Frustrating spins 1 on a rectified triangular prism

All 9 sites have spin s = 1. H = Σ J Sᵢ·Sⱼ over 18 bonds:
J = 1 on 1–3, 1–5, 2–3, 2–7, 3–4, 3–8, 4–5, 5–6, 5–9, 6–7, 7–8, 7–9
J = x on 1–2, 1–6, 2–6, 4–8, 4–9, 8–9
As x rises from 0, bound the first point x* at which the ground state's total spin changes.

Bounds are rounded outwards (lower ones down, upper ones up), and the intercepts and slopes of the states' lines are rounded up. Percentages come from the printed bounds.

Write H = A + xB. For x ≤ 0, Lieb–Mattis applies to the sublattices {1,2,4,6,8,9} and {3,5,7}, of spins 6×1 = 6 and 3×1 = 3, so S = 3. Let E be the lowest energy with S = 3, and F that of the other 9 sectors. Certified diagonalization (0.5 s) gives, at x = 0:
S | multiplets | energy ≥ | slope ⟨B⟩ ≤
0 | 232 | −9.964 | −2.244
1 | 603 | −11.441 | −0.057
2 | 750 | −13.085 | 2.535
3 | 672 | −14.748 | 5.640
4 | 468 | −11.931 | 5.700
5 | 258 | −8.426 | 5.782
6 | 111 | −4.261 | 5.859
The 3 sectors left out have energy ≥ 0.548.

Split B into solvable pieces, with S(…) summing spins:
  0.5 S(1,2,6)² ≥ 0; likewise S(4,8,9)²
Subtract the squares' s(s+1) terms, 3×2 = 6. So B ≥ −6. By Weyl, F ≥ −13.085 − 6x while E's state at x = 0 gives E ≤ −14.747 + 5.64x, so x* ≥ 1.662/11.64 ≥ 0.142.

E and F are concave, so they lie above their chords and below their states' lines ⟨A⟩ + x⟨B⟩. The spin holds while one of E's lines is under F's chords, and has changed once one of F's lines is under E's chords. A coarse scan first finds the spin changed at x = 1, so start there.
x = 1: E ≥ −9.511 with line −13.497 + 3.988x, and F ≥ −13.071 (S = 0) with line −9.168 − 3.901x.
  −14.747 + 5.64x minus F's chord is −1.662 at 0 and 3.964 at 1, so x* ≥ 1×1.662/5.626 ≥ 0.29.
  −9.168 − 3.901x minus E's chord is 5.58 at 0 and −3.558 at 1, so x* ≤ 1×5.58/9.138 ≤ 0.62.
x = 0.5: E ≥ −11.988 with line −14.667 + 5.36x, and F ≥ −11.894 (S = 2) with line −12.979 + 2.173x.
  [0, 0.5] is safe: at worst, at 0.5, −11.987 < −11.894.
  −14.667 + 5.36x minus F's chord is −0.093 at 0.5 and 3.764 at 1, so x* ≥ 0.5 + 0.5×0.093/3.857 ≥ 0.512.
  −12.979 + 2.173x minus E's chord is 0.0955 at 0.5 and −1.295 at 1, so x* ≤ 0.5 + 0.5×0.0955/1.3905 ≤ 0.535.
x = 0.55: E ≥ −11.7208 with line −14.6425 + 5.3125x, and F ≥ −11.7862 (S = 2) with line −12.9462 + 2.1094x.
  −14.6425 + 5.3125x minus F's chord is −0.09225 at 0.5 and 0.065575 at 0.55, so x* ≥ 0.5 + 0.05×0.09225/0.157825 ≥ 0.5292.
  −12.9462 + 2.1094x minus E's chord is 0.0965 at 0.5 and −0.06523 at 0.55, so x* ≤ 0.5 + 0.05×0.0965/0.16173 ≤ 0.5299.

So 0.5292 ≤ x* ≤ 0.5299. The width is 0.13% of the lower end, and Weyl's bound reached 27% of that end. To first order in x, S = 2 would cross at (−13.085 + 14.748)/(5.64 − 2.535) ≈ 0.536. Classical spins start to cant near 0.500. Further diagonalization finds a ground state with S = 2 at x = 0.531; S = 0 at x = 1, 1.5, 2, 3, 5 and 10.